Free energy of a spin-3/2 Heisenberg cluster of six sites

Quantum spins a, b, c, d, e, f of size 3/2 have H = ΣJ S·S′ = a·d + a·e + b·e + c·e + d·e + d·f. With ħ and Boltzmann's constant 1, bound F = −T ln Z at T = 3.

Bounds are rounded outwards (lower ones down, upper ones up), and the gaps between them come from the printed numbers.

There are 4⁶ = 4096 states. With X = S(S + 1) = 15/4, the means mₙ of Hⁿ over them are m₁ = 0, m₂ = ΣJ²XX′/3 = (6×(15/4)²)/3 = 225/8 and, with one triangle, ade, m₃ = (2/3)ΣΠ(JX) − ΣJ³XX′/6 = (2/3)(3375/64) − (675/8)/6 = 675/32. Exact integer traces give the next ones as 32505/16, 59025/16, 53295465/256, 150338265/256.

Adding angular momenta, (a·d + a·e + d·e) ≥ −21/4, e·(b + c) ≥ −6 and d·f ≥ −15/4, so H ≥ −15. Parallel spins give the ceiling 27/2.

Z/4096 is the mean over the spectrum of φ(x) = exp(−(1/3)x), whose derivatives alternate in sign. A Gauss, Radau or Lobatto rule replaces the spectrum by a few weighted nodes with the same first K moments. It fixes none, one or both of those two ends as nodes, and the others are the roots of an orthogonal polynomial. By Hermite's remainder it overestimates Z if it has a node at −15, and otherwise underestimates it.
K = 2: Radau gives (1/9) φ(−15) + (8/9) φ(15/8) ≈ 16.490 + 0.476, so F ≥ −33.447.
   Radau gives (162/187) φ(−25/12) + (25/187) φ(27/2) ≈ 1.735 + 0.001, so F ≤ −26.608.
K = 3: Lobatto gives (128/2299) φ(−15) + 0.8594 φ(−45/124) + 0.08496 φ(27/2) ≈ 8.263 + 0.970 + 0.001, so F ≥ −31.622.
   Gauss, from the roots of 8x² − 6x − 225, gives 0.5353 φ((3 − 3√201)/8) + 0.4647 φ((3 + 3√201)/8) ≈ 2.779 + 0.070, so F ≤ −28.094.
K = 4: Radau, from the roots of 26640x² − 103588x − 592485, gives 0.022539 φ(−15) + 0.64187 φ(−3.1568) + 0.3356 φ(7.045) ≈ 3.3451 + 1.8384 + 0.0321, so F ≥ −29.909.
   Radau, from the roots of 30720x² + 102372x − 602725, gives 0.36912 φ(−6.3987) + 0.5899 φ(3.066) + 0.04096 φ(27/2) ≈ 3.1151 + 0.2123 + 0.0005, so F ≤ −28.560.
K = 5: Lobatto, from the roots of x² + 0.31775x − 20.714, gives 0.0123134 φ(−15) + 0.4862 φ(−4.713) + 0.4716 φ(4.395) + 0.02988 φ(27/2) ≈ 1.8275 + 2.3393 + 0.1090 + 0.0003, so F ≥ −29.313.
   Gauss, from the roots of x³ − 1.28366x² − 71.2706x + 15.0091, gives 0.217465 φ(−7.93569) + 0.6051 φ(0.2099) + 0.1774 φ(9.009) ≈ 3.0634 + 0.5642 + 0.0088, so F ≤ −28.826.
K = 6: Radau, from the roots of x³ − 5.16857x² − 56.1644x + 101.411, gives 0.0063608 φ(−15) + 0.32481 φ(−6.3005) + 0.54107 φ(1.637) + 0.12776 φ(9.832) ≈ 0.9440 + 2.6529 + 0.3135 + 0.0048, so F ≥ −29.048.
   Radau, from the roots of x³ + 4.137x² − 53.21x − 91.34, gives 0.1406 φ(−8.944) + 0.5477 φ(−1.595) + 0.2925 φ(6.402) + 0.01917 φ(27/2) ≈ 2.772 + 0.932 + 0.035 + 0.0002, so F ≤ −28.909.

Twenty traces took 14 s. Gaps are relative to −T ln 4096 − F, which is 4.00 at the last row's midpoint, and K = 11 is skipped.
K | F ≥ | F ≤ | gap
6 | −29.048 | −28.909 | 3.5%
7 | −28.980 | −28.941 | 0.98%
8 | −28.9592 | −28.9503 | 0.22%
9 | −28.9546 | −28.9526 | 0.050%
10 | −28.95354 | −28.95314 | 0.010%
12 | −28.953282 | −28.953269 | 0.00033%
13 | −28.9532743 | −28.9532723 | 5.0×10⁻⁵%
For the lower bound at K = 6, the bond-by-bond floor −45/2 gives −29.300, and the floor −13.03 from a certified diagonalization gives −29.008.

The susceptibility has χT = tr M²e^(−H/T)/Z, with M = ΣSᶻ. The same rules bound that trace, on the spectrum weighted by M², and it is divided by the opposite bound on Z. The mean of M² over all states is ΣX/3 = 15/2, that of M²H is (2/9)ΣJXX′ = 75/4, and higher powers of H give 4475/16, 110055/64, 1601775/64, 53332435/256. With K = 12:
T | F ≥ | F ≤ | χT ≥ | χT ≤
12 | −100.954 | −100.953 | 6.172 | 6.173
6 | −52.103 | −52.102 | 5.262 | 5.263
3 | −28.954 | −28.953 | 4.264 | 4.265
3/2 | −18.996 | −18.989 | 3.57 | 3.62
3/4 | −15.56 | −15.20 | 2.02 | 6.01